Choosing moments to bound the energy of a C₁₂H₁₂ non-Kekulé diradical with one pentagon in the Hubbard model

The molecule is C₁₂H₁₂, with the SMILES [CH2]C(=C)C(C([CH2])=C)=C1C=CC=C1. Its 12 carbons, numbered in that order, have one π orbital each, and the 12 bonds are 1–2–3, 4–5–6, 8–9–10–11–12, 2–4, 4–8, 5–7 and 8–12. The Hamiltonian is H = −t Σ hᵢⱼ + U Σ nᵢ↑nᵢ↓, where hᵢⱼ = Σσ (c†ᵢσ cⱼσ + h.c.) hops along a bond. Here t = 1 and U = 2, so energies are in units of t.

E₀ is the lowest energy of this finite lattice model with 12 π electrons. Which of nine families of constraints raise a lower bound on it most cheaply?

Bounds are rounded outwards (lower ones down, upper ones up), and in the table of candidates, shares between 1.5% and 2% are rounded down. Unless stated otherwise, gaps and percentages come from the printed numbers.

The Hückel levels are −2.323, −1.841, −1.414, −0.814, −0.618, 0 (twice), 0.164, 1.414, 1.554, 1.618 and 2.261, so 12 free electrons leave an open shell, with two in the two orbitals at 0, at a total of −14.02. With the interaction, the best determinant found, with Sᶻ = 1, gives E₀ ≤ −8.6745, and a Lanczos vector of spin 1 over 853,776 determinants gives E₀ ≤ −9.3432. Their difference, 0.6687, serves as the correlation energy.

A ground state makes the matrix ⟨A†B⟩ positive semidefinite for A, B in any list of operators, and has ⟨A†(Σnᵢ − 12)⟩ = 0, so the least ⟨H⟩ under these conditions is a lower bound. The first list has 1, cᵢσ, nᵢ, nᵢ↑nᵢ↓, cᵢ↑cᵢ↓, the spins Sᵢ and their adjoints. Averaging over spin rotations and the 16 permutations of the atoms that preserve H leaves 161 unknown moments, and the bound is −13.8061. No state has the optimal moments found. They make atom 2 empty, single and double with probabilities p₀ = 0.000, p₁ = 1.000 and p₂ = 0.000, for which Cauchy–Schwarz limits √(⟨h₁₂⟩² + ⟨h₂₃⟩² + ⟨h₂₄⟩²) to √(8p₁)(√p₀ + √p₂) = 0.00, yet they have √(1.289² + 1.289² + 0.786²) = 1.99.

At atom 2 the equations of motion are
  [c₂↑, H] = −c₁↑ − c₃↑ − c₄↑ + 2n₂↓c₂↑,
  [n₂↓c₂↑, H] = 2n₂↓c₂↑ − (n₂↓c₁↑ − S⁻₂c₁↓ + c†₁↓c₂↑c₂↓) − (n₂↓c₃↑ − S⁻₂c₃↓ + c†₃↓c₂↑c₂↓) − (n₂↓c₄↑ − S⁻₂c₄↓ + c†₄↓c₂↑c₂↓).
They suggest some of these nine candidates, each taken together with adjoints, spin-rotated images and i ↔ j:
- Hubbard operators: nᵢ↓cᵢ↑ on the 12 atoms
- hops: Σσ c†ᵢσ cⱼσ on the 12 bonds
- singlet pairs: cᵢ↑cⱼ↓ − cᵢ↓cⱼ↑ on the 12 bonds
- spin-dressed electrons: Sᶻᵢcⱼ↑ + S⁻ᵢcⱼ↓ on the 12 bonds
- pair-dressed holes: c†ⱼ↓cᵢ↑cᵢ↓ on the 12 bonds
- electron triples: cᵢ↑cᵢ↓cⱼ↑ on the 12 bonds
- assisted hops: Σσ (nᵢ,−σ − ½)c†ᵢσ cⱼσ on the 12 bonds
- distant spin dressings: Sᶻᵢcₖ↑ + S⁻ᵢcₖ↓ on the 16 pairs i, k two bonds apart
- four-site density matrices: ρ ⪰ 0 on the 23 connected sets of four

Each round tries every candidate left. The table gives the share of the remaining gap that it closes, and in brackets the moments that it adds. Of those that close at least 2% and a third of the round's largest share, the best per added moment is kept. A row ends when its family is kept, and too large means over 3500 moments. Nothing tried in round 6 reaches 2%, so we stop there. Figures for sets whose bounds aren't printed use unrounded values.

candidate | round 1 | round 2 | round 3 | round 4 | round 5 | round 6
Hubbard operators | 82% (61)
hops | 41% (120) | 0% (109) | 0.1% (109) | 0.4% (93) | 5% (77) | 1% (77)
singlet pairs | 43% (67) | 0% (56) | 0% (56) | 0% (56) | 6% (35) | 0.5% (35)
spin-dressed electrons | 0% (153) | 61% (200)
pair-dressed holes | 47% (142) | 8% (195) | 5% (292) | 5% (398)
electron triples | 0% (110) | 0% (98) | 0% (90) | 0% (90) | 9% (48)
assisted hops | 40% (320) | 0% (295) | 0.1% (295) | 0.2% (295) | 1.7% (266) | <0.1% (266)
distant spin dressings | 0% (219) | 52% (270) | 63% (398)
four-site density matrices | too large | too large | too large | too large | too large | too large

round | added | moments | largest block | seconds for the kept set | E₀ ≥ | gap/correlation energy
1 | Hubbard operators | 222 | 12 | 0.1 | −10.1461 | 120%
2 | spin-dressed electrons | 422 | 23 | 0.3 | −9.6603 | 47%
3 | distant spin dressings | 820 | 36 | 1.2 | −9.4612 | 18%
4 | pair-dressed holes | 1218 | 47 | 2.6 | −9.4554 | 17%
5 | electron triples | 1266 | 47 | 2.6 | −9.4456 | 15%

The spin-dressed electrons work together with the Hubbard operators: they raise the bound by under 0.001 in round 1, but by 0.4858 in round 2. Once the Hubbard operators are in, the gain from pair-dressed holes falls from 2.094 to 0.062. Leaving one family out of the final set multiplies its gap by 7.0 (Hubbard operators), 2.5 (spin-dressed electrons), 2.6 (distant spin dressings), 1.15 (pair-dressed holes) and 1.10 (electron triples).

Here are some uncertified moments of the optima found, beside the symmetry-averaged trial state's. Spin correlations are left out where the energy needn't fix them yet.

moment | round 1 | round 2 | round 5 | trial state
⟨n₁⟩ | 0.997 | 0.977 | 0.978 | 0.976
⟨n₂⟩ | 0.993 | 0.976 | 0.984 | 0.985
⟨n₄⟩ | 0.960 | 0.912 | 0.909 | 0.886
⟨n₈⟩ | 1.019 | 1.012 | 1.008 | 1.007
⟨n₉⟩ | 1.014 | 1.063 | 1.061 | 1.072
⟨n₁₀⟩ | 1.011 | 1.045 | 1.040 | 1.045
⟨n₁↑n₁↓⟩ | 0.070 | 0.081 | 0.092 | 0.095
⟨n₂↑n₂↓⟩ | 0.172 | 0.167 | 0.177 | 0.180
⟨n₄↑n₄↓⟩ | 0.117 | 0.126 | 0.139 | 0.138
⟨n₈↑n₈↓⟩ | 0.166 | 0.181 | 0.185 | 0.194
⟨n₉↑n₉↓⟩ | 0.132 | 0.189 | 0.195 | 0.211
⟨n₁₀↑n₁₀↓⟩ | 0.142 | 0.183 | 0.185 | 0.197
⟨h₁₂⟩ | 1.196 | 1.170 | 1.172 | 1.189
⟨h₂₄⟩ | 0.833 | 0.832 | 0.818 | 0.770
⟨h₄₈⟩ | 1.067 | 1.185 | 1.228 | 1.294
⟨h₈₉⟩ | 0.964 | 0.896 | 0.867 | 0.831
⟨h₉,₁₀⟩ | 1.260 | 1.393 | 1.418 | 1.491
⟨h₁₀,₁₁⟩ | 1.089 | 0.972 | 0.932 | 0.885
⟨S₁·S₂⟩ | – | −0.275 | −0.248 | −0.253
⟨S₂·S₄⟩ | – | −0.139 | −0.109 | −0.083
⟨S₄·S₈⟩ | – | −0.254 | −0.236 | −0.245
⟨S₈·S₉⟩ | – | −0.151 | −0.128 | −0.091
⟨S₉·S₁₀⟩ | – | −0.349 | −0.347 | −0.348
⟨S₁₀·S₁₁⟩ | – | −0.174 | −0.150 | −0.110

With the multipliers checked in interval arithmetic, the families kept give −9.4456 ≤ E₀ ≤ −9.3432. For other values of U, here is the bracket with the first list and Hubbard operators, and the share of it that one more family closes. Families that would need 1800 moments or more in the original model are left out.

U | 1 | 4 | 8 | 16
E₀ ≤ | −11.457 | −6.398 | −3.660 | −1.906
E₀ ≥ | −11.817 | −7.778 | −5.066 | −2.848
hops | 0% | 0% | 0% | 0%
singlet pairs | 0% | 0% | 0% | 0%
spin-dressed electrons | 62% | 58% | 59% | 62%
pair-dressed holes | 9% | 7% | 5% | 2%
electron triples | 0% | 0% | 0% | 0%
assisted hops | 0% | 0% | 0% | 0%
distant spin dressings | 63% | 34% | 21% | 10%